16 + 6 + 4 unequal charges on the sphere S² with the Coulomb repulsion 1/r

26 classical particles lie on the unit sphere in ℝ³: 16 of kind A with charge q = 1, 6 of kind B with charge q = 2 and 4 of kind C with charge q = 3. A pair at chord distance r has the energy qq′ times 1/r. Enclose the lowest total energy E₀.

Bounds are rounded outwards (lower ones down, upper ones up). Unless stated otherwise, gaps come from the printed bounds, and shares of the gap are rounded so that they add up.

With t = x·y = 1 − r²/2, two unit charges have f(t) = 1/(2 − 2t)^(1/2). The zonal polynomials of S² are P₁ = t, P₂ = (3t² − 1)/2, P₃ = (5t³ − 3t)/2, P₄ = (35t⁴ − 30t² + 3)/8, … By the addition theorem, Σ_ij z_i z_j P_k(t_ij) ≥ 0 for any weights z.

First take z = q. Then any h = Σ c_k P_k ≤ f with c₁, c₂, … ≥ 0 gives E₀ ≥ [1600c₀ − 76h(1)]/2, as Σq = 40 and Σq² = 76. That is the Delsarte–Yudin problem for M = 400/19 ≈ 21.053 equal particles. If their low multipoles vanished, a particle's partners would have Σ t^j = M⟨t^j⟩ − 1, with the uniform average ⟨t^j⟩, that is −1, 6.0175, −1, 3.2105, −1, 2.0075, … The best h of degree m touches f at the nodes t of their Gauss or Radau rule, with weights w, and proves 38 Σ w f. The table skips some m, and uses the unrounded t and w.
m | t (w) | f(t) | lower bound
1 | −0.050 (20.05) | 0.6901 | 525.8
2 | −1 (4.97), 0.263 (15.08) | 0.5000, 0.8239 | 566.5
3 | −0.604 (9.87), 0.487 (10.19) | 0.5583, 0.9872 | 591.4
4 | −1 (2.16), −0.343 (10.02), 0.583 (7.88) | 0.5000, 0.6102, 1.096 | 601.1
5 | −0.798 (5.25), −0.097 (8.58), 0.646 (6.22) | 0.5274, 0.6752, 1.188 | 606.26
7 | −0.936 (1.94), −0.577 (5.54), 0.049 (7.13), 0.672 (5.45) | 0.5082, 0.5631, 0.7252, 1.234 | 607.87

A single h touches f at the same t for all pairs, whatever their charges. Instead give pairs of the kinds a and b their own h_ab = c_ab + Σ G_k[a, b] P_k ≤ f. If the matrices G_k are positive semidefinite, each multipole term T_k = ½ Σ_ij q_i q_j G_k[a_i, a_j] P_k(t_ij) is nonnegative, and E is a constant plus Σ_pairs qq′(f − h_ab) + Σ T_k. A certificate of degree 3, checked in interval arithmetic, is
h_AA = 0.825 + 0.562 P₁ + 0.314 P₂ + 0.161 P₃
h_AB = 0.8237 + 0.541 P₁ + 0.291 P₂ + 0.133 P₃
h_AC = 0.8211 + 0.522 P₁ + 0.269 P₂ + 0.112 P₃
h_BB = 0.821 + 0.522 P₁ + 0.271 P₂ + 0.112 P₃
h_BC = 0.8174 + 0.504 P₁ + 0.25 P₂ + 0.094 P₃
h_CC = 0.8128 + 0.487 P₁ + 0.232 P₂ + 0.079 P₃
The G_k pass an exact positivity test, with determinants 2.0×10⁻⁷, 4.9×10⁻⁷, 2.1×10⁻⁸. The constant is qq′c_ab for each pair, less ½q² Σ_k G_k[a, a] for each particle:
E₀ ≥ 120 × 0.825 + 192 × 0.8237 + 192 × 0.8211 + 60 × 0.821 + 144 × 0.8174 + 54 × 0.8128 − 8 × 1.037 − 12 × 0.905 − 18 × 0.798 = 592.1384.

Semidefinite programs give the best certificates. The middle columns are the dual optimum's nearest shell with at least 0.05 partners, as t (partners), and are uncertified.
degree | A around A | A around B | A around C | B around B | B around C | C around C | lower bound | seconds
1 | −0.003 (15) | −0.029 (16) | −0.056 (16) | −0.056 (5) | −0.083 (6) | −0.111 (3) | 526.0 | 0.09
2 | 0.328 (11.95) | 0.292 (11.66) | 0.254 (11.4) | 0.254 (4.27) | 0.215 (4.19) | 0.174 (2.75) | 567.0 | 0.1
3 | 0.566 (8.54) | 0.521 (7.11) | 0.473 (7.69) | 0.473 (3.22) | 0.423 (2.99) | 0.369 (1.85) | 592.3 | 0.2
6 | 0.787 (4.15) | 0.72 (3.1) | 0.641 (4.87) | 0.645 (2.13) | 0.558 (2.06) | 0.461 (1.06) | 610.55 | 0.4
9 | 0.812 (2.04) | 0.738 (4.1) | 0.681 (5.82) | 0.641 (1.43) | 0.57 (1.4) | −0.011 (2.59) | 611.911 | 0.6
15 | 0.811 (1.93) | 0.742 (3.6) | 0.682 (6.6) | 0.657 (2.13) | 0.584 (0.55) | 0.052 (2.42) | 612.012 | 1.2
24 | 0.811 (1.93) | 0.742 (3.6) | 0.682 (6.61) | 0.657 (2.13) | 0.584 (0.54) | 0.053 (2.41) | 612.012 | 2.4

The best of 800 numerical descents (point group C1) has its nearest pairs in these ranges (up to four in a row).
pairs | t (partners) | energy of all such pairs
A around A | 0.84 to 0.75 (2.5), 0.53 to −0.08 (5.75), −0.17 to −0.31 (0.88), −0.37 to −0.76 (4.38) | 100.5235
A around B | 0.77 to 0.72 (3.67), 0.38 to 0.14 (3.67), 0.03 to −0.03 (1), −0.1 to −0.16 (0.5) | 158.0474
A around C | 0.71 to 0.63 (4.75), 0.29 to 0.05 (4), −0.07 to −0.13 (1), −0.22 to −0.41 (3) | 160.4678
B around B | 0.67 to 0.65 (1.67), 0.23 to 0.15 (1), −0.12 (0.67), −0.5 to −0.55 (0.67) | 49.9382
B around C | 0.6 to 0.57 (1), 0.22 to 0.07 (2), −0.03 (0.25), −0.37 to −0.4 (0.75) | 104.9449
C around C | 0.51 to 0.49 (1), −0.12 (0.5), −0.68 (0.5), −0.87 (1) | 38.2648
So 612.012 ≤ E₀ ≤ 612.187. Relative to the correlation energy (the 149.8 saved over random positions), the gap is 2.9% with a single h of degree 7, and with matrices 58% at degree 1, 30% at 2, 13% at 3, 1.1% at 6, 0.18% at 9, 0.12% at 15 and 0.12% at 24.

From unrounded values, the last gap comes from f − h on AA pairs (14%), T₂ (14%), T₃ (10%), f − h on AC pairs (9%) and other terms, each no larger (53% in all). In the degree-24 certificate, the top eigenvectors of G₁, G₂, …, times the charges, weight a C 2.67, 2.35, 1.96, 1.5, 0.99, 0.43, −0.19, −0.91 times as much as an A, against the charge ratio 3.